The best shape of cluster for the attractive Hubbard model on the diamond lattice at n = 1

Spin-½ electrons move on an infinite three-dimensional lattice with sites A and B in each cell. Each cell's bonds, with the far end's cell offset in brackets, are A–B, B–A(1,0,0), B–A(0,1,0), B–A(0,0,1). Each site has four bonds.

  H = −Σ_bonds t T_ij + Σ_sites (U/2) q_i²,

with T_ij = Σ_σ (c†_iσ c_jσ + h.c.) and q_i = n_i − 1. Here t = 1 and U = −8. There is n = 1 electron per site, and e is the ground-state energy per site.

Which of these clusters of seven sites gives the highest lower bound on e? Sites are named by position, so B100 is site B of cell (1,0,0).
  (a) A011 B011 A012 B100 A101 B101 A111
  (b) A000 B000 A001 B001 A010 A011 A100
  (c) A011 B011 A012 A101 B101 B110 A111
  (d) A001 B001 A010 B010 A011 B100 A101
  (e) A000 B000 A001 B001 A010 B010 A100
  (f) A011 B011 B100 A101 B101 A110 A111
  (g) A010 B010 A011 A100 B100 A101 A110
  (h) A011 B011 A101 B101 A110 B110 A111
  (i) A001 B001 B010 A011 B100 A101 A110

Bounds are rounded outwards (lower ones down, upper ones up), and a tiny safety margin can shift even round values. Gaps come from the printed numbers.

Averaging a ground state over the lattice's symmetries keeps its energy and gives equivalent terms equal means. All sites are equivalent. So if a cluster operator h has the same total coefficient, for each type of term, as one cell of H, then 2e = ⟨h⟩, which is at least the lowest level λ of h over all sectors of particle number and Sᶻ. Particle–hole symmetry makes a chemical potential unnecessary. A cluster's means refer to the lowest state of h, or to a mixture if there are several. A cell has four bonds, so with the sites numbered as listed, equal weights are:
cluster | bonds | shape | weight of a bond | of a site
(a) | 12 23 27 45 56 67 | tree | 2/3 | 2/7
(b) | 12 23 25 27 34 46 | tree | 2/3 | 2/7
(c) | 12 23 27 45 57 67 | tree | 2/3 | 2/7
(d) | 12 25 27 34 45 67 | tree | 2/3 | 2/7
(e) | 12 23 25 27 34 56 | tree | 2/3 | 2/7
(f) | 12 27 34 36 45 57 | path | 2/3 | 2/7
(g) | 12 23 27 45 56 57 | tree | 2/3 | 2/7
(h) | 12 27 34 47 56 67 | tree | 2/3 | 2/7
(i) | 12 24 26 34 37 56 57 | 6-ring, one dangling site | 4/7 | 2/7

Upper bounds come from trial states. Uncorrelated sites, filled at random so as to minimize just the on-site terms, have energy −4. A Hartree–Fock state (densities that differ by up to 1.77 on equivalent sites) gives e ≤ −4.4782. Separate rods holding 3/4 of the bonds, in matrix-product states of bond dimension 50, give e ≤ −4.4079. A gap is the distance from a lower bound to −4.4782, relative to the energy −4 + 4.4782 = 0.4782 gained over the uncorrelated sites.

N lists the particle numbers in one optimal mixture, with uncertified probabilities.
cluster | equal weights | optimized weights | gap | N | seconds
(a) | −5.2844 | −5.0149 | 112% | 5 (0.05), 6 (0.01), 7 (0.01), 8 (0.88), 9 (0.05) | 3
(b) | −5.1746 | −4.8103 | 69% | 4 (0.01), 5 (0.02), 6 (0.47), 7 (0.02), 8 (0.44), 9 (0.03), 10 (0.01) | 2
(c) | −5.2761 | −4.9480 | 98% | 6 (0.50), 7 (0.09), 8 (0.41) | 2
(d) | −5.3029 | −5.0005 | 109% | 6 (0.500), 8 (0.498), others (0.002) | 3
(e) | −5.2686 | −4.8031 | 68% | 5 (0.066), 6 (0.340), 7 (0.066), 8 (0.462), 9 (0.066) | 2
(f) | −5.3236 | −5.1885 | 149% | 6 (0.50), 8 (0.50) | 1
(g) | −5.1860 | −4.9618 | 101% | 4 (0.25), 6 (0.25), 8 (0.25), 10 (0.25) | 0.9
(h) | −5.3187 | −4.9850 | 106% | 6 (0.50), 8 (0.50) | 1
(i) | −5.1511 | −4.9989 | 109% | 6 (0.49), 8 (0.51) | 1

Cluster (e) is best after optimization, while with equal weights (i) is best. More bonds do not settle it: (i) has 7, against 6 in (e). Reweighting helps (e) most, by 0.4655.

The weights of (f) round to
  h = −0.5(T_12 + T_36)/2 − 1.42(T_27 + T_34)/2 − 2.08(T_45 + T_57)/2 + 0.02(q_1² + q_6²)/2 − 1.99(q_2² + q_3²)/2 − 3.74(q_4² + q_7²)/2 − 2.29 q_5².
With 0, 1, 2, … electrons the lowest levels are about −8.00, −8.11, −9.45, −9.55, −10.15, −10.22, −10.377, −10.371, −10.377, −10.22, −10.15, −9.55, −9.45, −8.11, −8.00. The proved minimum gives e ≥ −10.3770/2 = −5.1885.

The weights of (b) round to
  h = −2.84(T_12 + T_25 + T_27)/3 − 1.09 T_23 − 0.07 T_34 − 0.42(q_1² + q_5² + q_7²)/3 − 6.9 q_2² − 0.69 q_3² + 0.01 q_4².
The levels are about −8.00, −8.31, −9.596, −9.614, −9.621, −9.621, −9.621, −9.621, −9.621, −9.621, −9.621, −9.614, −9.596, −8.31, −8.00. The proved minimum gives e ≥ −9.6213/2 ≥ −4.8107. A separate certificate, not shown, has less rounded coefficients, and its own minimum over all particle numbers gives −4.8103.

For (e), h is the sum over rows of the coefficient times the average of the operators.
operators | equal share | mean at equal shares (uncertified) | optimized coefficient, rounded
T_ij, total −4:
  T_12, T_27 | 1/3 | 1.00 | −1.83
  T_23, T_25 | 1/3 | 0.63 | −2.05
  T_34, T_56 | 1/3 | 1.44 | −0.12
q_i², total −8:
  q_1², q_7² | 2/7 | 0.87 | −0.27
  q_2² | 1/7 | 0.70 | −6.64
  q_3², q_5² | 2/7 | 0.78 | −1.12
  q_4², q_6² | 2/7 | 0.82 | 0.03
The levels are about −8.00, −8.26, −9.562, −9.585, −9.607, −9.607, −9.607, −9.607, −9.607, −9.607, −9.607, −9.585, −9.562, −8.26, −8.00. The proved minimum gives e ≥ −9.6075/2 ≥ −4.8038. A separate certificate with less rounded coefficients gives −4.8031. Equal weights let ⟨T_34⟩ exceed ⟨T_23⟩ by 0.81, and the optimum brings both to about 0.74.

The gap 0.3249 of (e) splits among the terms of H by the difference of their uncertified means:
term | coefficient per site | mean in the bound | in the best trial state | part of the gap
T_ij | −2 | 0.7355 | 0.4595 | 0.552
q_i² | −4 | 0.8330 | 0.8898 | −0.227

Two shapes can share H, each adding its own λ. Pairing (e) with (a), (b), (c), (d), (f), (g), (h) or (i) gains nothing at this precision.

Result: −4.8031 ≤ e ≤ −4.4782, a gap of 68%. The lower bound comes from the separate certificate for cluster (e).

With U set to zero, the optimized bounds become (a) −2.3095, (b) −2.0001, (c) −2.3095, (d) −2.3095, (e) −2.0001, (f) −2.6132, (g) −2.2628, (h) −2.3095 and (i) −2.3095, so now (b) and (e) tie for best.